Relaxation rate of a birth–death process with saturable gain

A count n = 0, 1, 2, … rises by one at rate b(n) = 8(n + 1)/(n + 7) (saturable gain) and falls by one at rate d(n) = n (decay). Bound the generator's gap Δ, with no cut-off on n.

Bounds are rounded outwards (lower ones down, upper ones up), and the constant B in Hardy's inequality is rounded up. Percentages come from the printed bounds.

For any observable f, the differences f(n+1) − f(n) decay under a tridiagonal matrix whose row n is −d(n), a(n) = b(n) + d(n+1), −b(n+1). Constants drop out, so its lowest level is Δ. A positive trial vector with successive ratios v(n) gives Chen's Barta-type bound Δ ≥ inf κ(n), κ = a(n) − d(n)/v(n−1) − b(n+1)v(n).
With v = 1, κ = (n² + 15n + 8)/[(n + 7)(n + 8)], and runs 1/7, 1/3, 7/15, 31/55, 7/11, 9/13, …. Its least value is at n = 0, so Δ ≥ 1/7.

From π(n+1)/π(n) = b(n)/d(n+1), the equilibrium π runs 0.1510, 0.1726, 0.1726, 0.1534, 0.1227, 0.0893, 0.0595, 0.0366, 0.0209, 0.0112, 0.0056, 0.0026, …, with median 3. Hardy's inequality gives Δ ≥ 1/(4B), where B is the largest product of a tail's probability and the resistance Σ1/(πb) between it and the median. From the unrounded π, the largest on each side are 0.324 × 5.07 for n ≤ 1 and 0.138 × 7.08 for n ≥ 6. So Δ ≥ 1/(4 × 1.65) ≥ 0.151.

To force κ ≥ x, take p(n) = b(n+1)v(n) from the pivots p(n) = a(n) − x − b(n)d(n)/p(n−1):
n | b | d | a | p at x = 0.51, rounded down | at 0.53, up
0 | 8/7 | 0 | 15/7 | 1.63 | 1.62
1 | 2 | 1 | 4 | 2.26 | 2.24
2 | 8/3 | 2 | 17/3 | 2.79 | 2.76
3 | 3.2 | 3 | 7.2 | 3.24 | 3.2
4 | 40/11 | 4 | 95/11 | 3.63 | 3.57
5 | 4 | 5 | 10 | 3.98 | 3.87
6 | 56/13 | 6 | 147/13 | 4.3 | 4.1
7 | 32/7 | 7 | 88/7 | 4.61 | 4.24
8 | 4.8 | 8 | 13.8 | 4.96 | 4.22
9 | 5 | 9 | 15 | 5.41 | 3.81
10 | 88/17 | 10 | 275/17 | – | 2.06
11 | 16/3 | 11 | 52/3 | – | −11.6
As p(9) ≥ b(10), continue with v = 1. Then κ(10 + j) − 0.51 ≥ (49j² + 1715j + 10194)/[100(j + 17)(j + 18)] ≥ 0, so Δ ≥ 0.51. The pivot −11.6 shows that a finite block has a level at or below 0.53, so Δ ≤ 0.53.

The same two tests, with x optimized:
pivots kept | tail v | Δ ≥ | Δ ≤ | width over the best upper bound | seconds
3 | 1 | 0.355 | 1.04 | 132% | 0.1
5 | 1 | 0.457 | 0.728 | 52% | 0.1
8 | 1 | 0.5097 | 0.567 | 11% | 0.1
11 | 1 | 0.51806 | 0.5262 | 1.6% | 0.1
14 | 1 | 0.518860 | 0.51956 | 0.13% | 0.1
16 | 1 | 0.518904 | 0.519008 | 0.020% | 0.1
19 | 1 | 0.518910 | 0.518915 | <0.001% | 0.1

So 0.518910 ≤ Δ ≤ 0.518915, a width of under 0.001% of the upper bound. Hardy reaches 29% of that bound, and v = 1 reaches 28%. The test function n has ⟨b⟩/Var n ≈ 2.91/5.37, about 1.04 times that bound (uncertified).